Concavity between exact solutions for a cosh-type well in two-dimensional hyperbolic space

(a) A particle in two-dimensional hyperbolic space of curvature −1 has H = −∇² + V with V = (9/4) cosh⁴r − (33/4) cosh²r (ħ²/2m = 1), where r is the distance from a fixed point. E₀ is its lowest energy. Enclose E₀ using nearby potentials whose lowest states are known in closed form.
(b) As in (a), with V = 4 cosh⁴r − 12 cosh²r.
(c) As in (a), with V = 9 cosh⁴r − 21 cosh²r.

Bounds, including those on roots, are rounded outwards (lower ones down, upper ones up). Gaps and percentages come from the rounded numbers as printed.

(a) The ground state has no node, so work among radial states. Here ∇²ψ = ψ″ + ψ′ coth r, with weight sinh r. Put y = sech²r ∈ (0, 1], so that y′ = −2y tanh r, tanh²r = 1 − y and V = 9/(4y²) − 33/(4y).

Let λ be the coefficient of 1/y in V, here −33/4. The lowest level E(λ) is a minimum of linear functions, so it is concave. With φ = e^(−(3/4)cosh²r),
  Hφ = [(λ + 27/4)/y − 3/2]φ
  H((1/y)φ) = [(λ + 51/4)/y² − 27/(2y) + 2]φ
  H((1/y²)φ) = [(λ + 75/4)/y³ − 67/(2y²) + 12/y]φ
At λ = −6N − 27/4, H keeps polynomials of degree N in 1/y, times φ. The N + 1 eigenfunctions so found have at most N nodes, so they are the lowest.

N = 0, λ = −27/4: E = −3/2.

N = 1, λ = −51/4: the matrix [[−3/2, 2], [−6, −27/2]] has the characteristic polynomial E² + 15E + 129/4, with lowest root −15/2 − 2√6, between −12.399 and −12.3989.

N = 2, λ = −75/4: the matrix [[−3/2, 2, 0], [−12, −27/2, 12], [0, −6, −67/2]] has the characteristic polynomial E³ + 97E²/2 + 2475E/4 + 12723/8, with lowest root between −29.1381 and −29.138.

The chord from N = 0 to 1 lies under the curve, so E₀ ≥ (3/4)(−1.5) + (1/4)(−12.399) ≥ −4.2248. The chord from N = 2 to 1, continued, lies over it: E₀ ≤ (7/4)(−12.3989) − (3/4)(−29.1381) ≤ 0.1555.

A trial state does better. Take ψ = (1 − 2y/3)φ with φ = sech⁵r, so that ψ′/φ = (14y/3 − 5) tanh r. Averaging over the normalized φ², ⟨yⁿ⁺¹⟩/⟨yⁿ⟩ = (2n + 9)/(2n + 11), so ⟨1/y²⟩ = 9/5, ⟨1/y⟩ = 9/7, ⟨y⟩ = 9/11, ⟨y²⟩ = 9/13 and ⟨y³⟩ = 3/5. Then
  norm = ⟨1 − 4y/3 + 4y²/9⟩ = 1 − 12/11 + 4/13 = 31/143
  kinetic = ⟨25 − 215y/3 + 616y²/9 − 196y³/9⟩ = 25 − 645/11 + 616/13 − 196/15 = 1462/2145
  potential = ⟨9/(4y²) − 45/(4y) + 12 − 11y/3⟩ = 81/20 − 405/28 + 12 − 3 = −99/70
and E₀ ≤ (1462/2145 − 99/70)/(31/143) = −22003/6510 < −3.3798.

So −4.2248 ≤ E₀ ≤ −3.3798, a gap of 23% of the zero-point energy (3.64). Numerically (uncertified) E₀ ≈ −3.91832. On the same scale the lower bound misses it by 8.4%, and the upper bounds 0.1555 and −3.3798 by 112% and 15%.

(b) Put y = sech²r ∈ (0, 1], so that y′ = −2y tanh r, tanh²r = 1 − y and V = 4/y² − 12/y.

Let λ be the coefficient of 1/y in V, here −12. With φ = e^(−cosh²r),
  Hφ = [(λ + 10)/y − 2]φ
  H((1/y)φ) = [(λ + 18)/y² − 16/y + 2]φ
  H((1/y²)φ) = [(λ + 26)/y³ − 38/y² + 12/y]φ
At λ = −8N − 10, H keeps polynomials of degree N in 1/y, times φ.

N = 0, λ = −10: E = −2.

N = 1, λ = −18: the matrix [[−2, 2], [−8, −16]] has the characteristic polynomial E² + 18E + 48, with lowest root −9 − √33, between −14.7446 and −14.7445.

N = 2, λ = −26: the matrix [[−2, 2, 0], [−16, −16, 12], [0, −8, −38]] has the characteristic polynomial E³ + 56E² + 844E + 2624, with lowest root between −32.5424 and −32.5423.

The chord from N = 0 to 1 lies under the curve, so E₀ ≥ (3/4)(−2) + (1/4)(−14.7446) ≥ −5.1862. The chord from N = 2 to 1, continued, lies over it: E₀ ≤ (7/4)(−14.7445) − (3/4)(−32.5424) ≤ −1.396.

A trial state does better. Take ψ = (1 − 2y/3)φ with φ = sech⁵r, so that ψ′/φ = (14y/3 − 5) tanh r. Averaging over the normalized φ², ⟨yⁿ⁺¹⟩/⟨yⁿ⟩ = (2n + 9)/(2n + 11), so ⟨1/y²⟩ = 9/5, ⟨1/y⟩ = 9/7, ⟨y⟩ = 9/11, ⟨y²⟩ = 9/13 and ⟨y³⟩ = 3/5. Then
  norm = ⟨1 − 4y/3 + 4y²/9⟩ = 1 − 12/11 + 4/13 = 31/143
  kinetic = ⟨25 − 215y/3 + 616y²/9 − 196y³/9⟩ = 25 − 645/11 + 616/13 − 196/15 = 1462/2145
  potential = ⟨4/y² − 52/(3y) + 160/9 − 16y/3⟩ = 36/5 − 156/7 + 160/9 − 48/11 = −5792/3465
and E₀ ≤ (1462/2145 − 5792/3465)/(31/143) = −44594/9765 < −4.5667.

So −5.1862 ≤ E₀ ≤ −4.5667, a gap of 15% of the zero-point energy (4.07). Numerically (uncertified) E₀ ≈ −4.93081. On the same scale the lower bound misses it by 6.3%, and the upper bounds −1.3960 and −4.5667 by 87% and 8.9%.

(c) Put y = sech²r ∈ (0, 1], so that y′ = −2y tanh r, tanh²r = 1 − y and V = 9/y² − 21/y.

Let λ be the coefficient of 1/y in V, here −21. With φ = e^(−(3/2)cosh²r),
  Hφ = [(λ + 18)/y − 3]φ
  H((1/y)φ) = [(λ + 30)/y² − 21/y + 2]φ
  H((1/y²)φ) = [(λ + 42)/y³ − 47/y² + 12/y]φ
At λ = −12N − 18, H keeps polynomials of degree N in 1/y, times φ.

N = 0, λ = −18: E = −3.

N = 1, λ = −30: the matrix [[−3, 2], [−12, −21]] has the characteristic polynomial E² + 24E + 87, with lowest root −12 − √57, between −19.5499 and −19.5498.

N = 2, λ = −42: the matrix [[−3, 2, 0], [−24, −21, 12], [0, −12, −47]] has the characteristic polynomial E³ + 71E² + 1383E + 5649, with lowest root between −39.8569 and −39.8568.

The chord from N = 0 to 1 lies under the curve, so E₀ ≥ (3/4)(−3) + (1/4)(−19.5499) ≥ −7.1375. The chord from N = 2 to 1, continued, lies over it: E₀ ≤ (7/4)(−19.5498) − (3/4)(−39.8569) ≤ −4.3194.

A trial state does better. Take ψ = (1 − 3y/4)φ with φ = (sech r)^(13/2), so that ψ′/φ = (51y/8 − 13/2) tanh r. Averaging over the normalized φ², ⟨yⁿ⁺¹⟩/⟨yⁿ⟩ = (n + 6)/(n + 7), so ⟨1/y²⟩ = 3/2, ⟨1/y⟩ = 6/5, ⟨y⟩ = 6/7, ⟨y²⟩ = 3/4 and ⟨y³⟩ = 2/3. Then
  norm = ⟨1 − 3y/2 + 9y²/16⟩ = 1 − 9/7 + 27/64 = 61/448
  kinetic = ⟨169/4 − 1001y/8 + 7905y²/64 − 2601y³/64⟩ = 169/4 − 429/4 + 23715/256 − 867/32 = 139/256
  potential = ⟨9/y² − 69/(2y) + 585/16 − 189y/16⟩ = 27/2 − 207/5 + 585/16 − 81/8 = −117/80
and E₀ ≤ (139/256 − 117/80)/(61/448) = −8239/1220 < −6.7532.

So −7.1375 ≤ E₀ ≤ −6.7532, a gap of 7.3% of the zero-point energy (5.30). Numerically (uncertified) E₀ ≈ −6.94664. On the same scale the lower bound misses it by 3.6%, and the upper bounds −4.3194 and −6.7532 by 50% and 3.6%.